An acceptor in a spherical valence band in an exchange field

The Luttinger parameters are γ₁ = 1 and γ₂ = γ₃ = 0.3. With spin-3/2 matrices J, in effective atomic units, H = 0.875p² − 0.3(p·J)² − 0.2J_z − 1/r. Enclose E, the lowest level with F_z = L_z + J_z = 1/2 and odd parity, in the 3D continuum.

Bounds are rounded outwards (lower ones down, upper ones up), and each ε up to which W ≥ 0 is proved is rounded down. Gaps and percentages come from the printed numbers.

The bands' inverse masses are 0.4 and 1.6. At p = 0 the states J_z = 3/2, 1/2, −1/2, −3/2 have energies −0.3, −0.1, 0.1 and 0.3, so the lowest edge is E₀ = −0.3. The kinetic energy is ½p·Gp for a 12×12 matrix G, whose symmetric choice has eigenvalues −0.2 (×4), 1.3 (×6) and 2.5 (×2). The momenta commute, so 0.6iε_abc J_c can be added to G_ab for free, which makes them 0.4 (×10) and 4 (×2).

The kinetic energy is at least 0.2p², and the sector's lowest Coulomb level has n = 2, so E ≥ −1/(2·0.4·2²) − 0.3 ≥ −0.6125. From above, the trial function r e^(−λr) with nℓ, m, spin = 2p, −1, 3/2 has ⟨H⟩ = 0.56λ² − 0.5λ − 0.3, and λ = 0.45 gives E ≤ −0.4116.

To prove E ≥ ε, show that H − ε has no negative eigenvalue. For a share t of the kinetic energy, write H − ε = [t(p² + λ²)/2 − 1/r] + W. The bracket is diagonal in the Sturmians, which are Coulomb functions with the common exponent λ and ⟨1/r⟩ = 1. Its entries are tλn − 1, with n = radial nodes + ℓ + 1, so only the first few are negative. W is a sum of squares ‖Xψ‖². Projecting each Xψ on a few Sturmians can only lower it, and leaves a finite matrix (Bazley–Fox).

Now every square is projected on n ≤ N + 1 and ℓ ≤ max ℓ + 1. The upper bound is Rayleigh–Ritz's on n ≤ N, with its own λ, and both are checked in interval arithmetic.
N | max ℓ | functions | λ | t | lower | upper | gap/binding | seconds, given λ
2 | 1 | 3 | 0.95 | 0.398 | −0.485 | −0.424 | 0.35 | 0.09
3 | 2 | 6 | 0.95 | 0.39 | −0.4764 | −0.435 | 0.24 | 0.1
4 | 3 | 13 | 0.95 | 0.38 | −0.4735 | −0.4672 | 0.037 | 0.1
6 | 5 | 31 | 0.95 | 0.38 | −0.47228 | −0.47161 | 0.0039 | 0.1
8 | 6 | 53 | 0.95 | 0.38 | −0.472102 | −0.471958 | 8.4e-4 | 0.1
11 | 7 | 102 | 0.95 | 0.38 | −0.472043 | −0.472010 | 1.9e-4 | 0.2
15 | 8 | 162 | 0.95 | 0.38 | −0.4720278 | −0.4720214 | 3.7e-5 | 0.2
21 | 9 | 300 | 0.95 | 0.38 | −0.4720236 | −0.47202234 | 7.3e-6 | 0.4
29 | 11 | 524 | 0.95 | 0.38 | −0.47202268 | −0.47202241 | 1.6e-6 | 1
The binding energy obeys 0.17202241 ≤ E₀ − E ≤ 0.17202268, and relative gaps use its lower end. The earlier lower bound falls short of the best upper one by 82% (heaviest mass).

At N = 15 and ε = −0.4720278, W = ½p·(G − 0.38)p + diag(0.0005528, 0.2005528, 0.4005528, 0.6005528).

Keeping only the lowest angular momenta, at N = 15 and the same λ, with t searched afresh:
max ℓ | its weight in ψ at N = 29 (uncertified) | lower | upper
1 | 0.9065 | −0.4798 | −0.437
3 | 0.0925 | −0.47219 | −0.47147
5 | 0.0010 | −0.4720286 | −0.4720188

At N = 15 and λ = 0.95, a small t leaves more Sturmians with tλn < 1, and a large t makes W ≥ 0 fail sooner:
t | 1/(tλ) | W ≥ 0 is proved up to ε = | lower
0.04 | 26.3 | −0.3181 | none found
0.1 | 10.5 | −0.3452 | −0.472090
0.2 | 5.26 | −0.3903 | −0.472056
0.38 | 2.77 | −0.4715 | −0.4720278

The best Ritz function's moments (uncertified), with the first trial's in brackets, are ⟨1/r⟩ ≈ 0.448 (0.225), ⟨r⟩ ≈ 3.00 (5.56), ⟨p²⟩ ≈ 0.922 (0.203), ⟨J_z⟩ ≈ 1.24 (1.50) and ⟨J_z²⟩ ≈ 1.87 (2.25).

Other levels, bounded the same way:
sector | level | lower | upper | level − E ≥ | ≤
F_z = 3/2, even | 1 | −1.02006 | −1.01999 | −0.54804 | −0.54796
F_z = 1/2, even | 1 | −0.84712 | −0.84697 | −0.37510 | −0.37494
F_z = 3/2, odd | 1 | −0.54043 | −0.54042 | −0.06841 | −0.06839

The sector's lowest level of H + gJ_z is concave in g, and its slope is the mean ⟨J_z⟩. So the chords between lower bounds at ±g and E ≤ −0.47202241 enclose that mean.
g | lower at g | lower at −g | mean ≥ | ≤
0.06 | −0.40134867 | −0.54917769 | 1.17 | 1.29
0.006 | −0.46461492 | −0.47949417 | 1.234 | 1.246
0.0006 | −0.47127900 | −0.47276701 | 1.2390 | 1.2410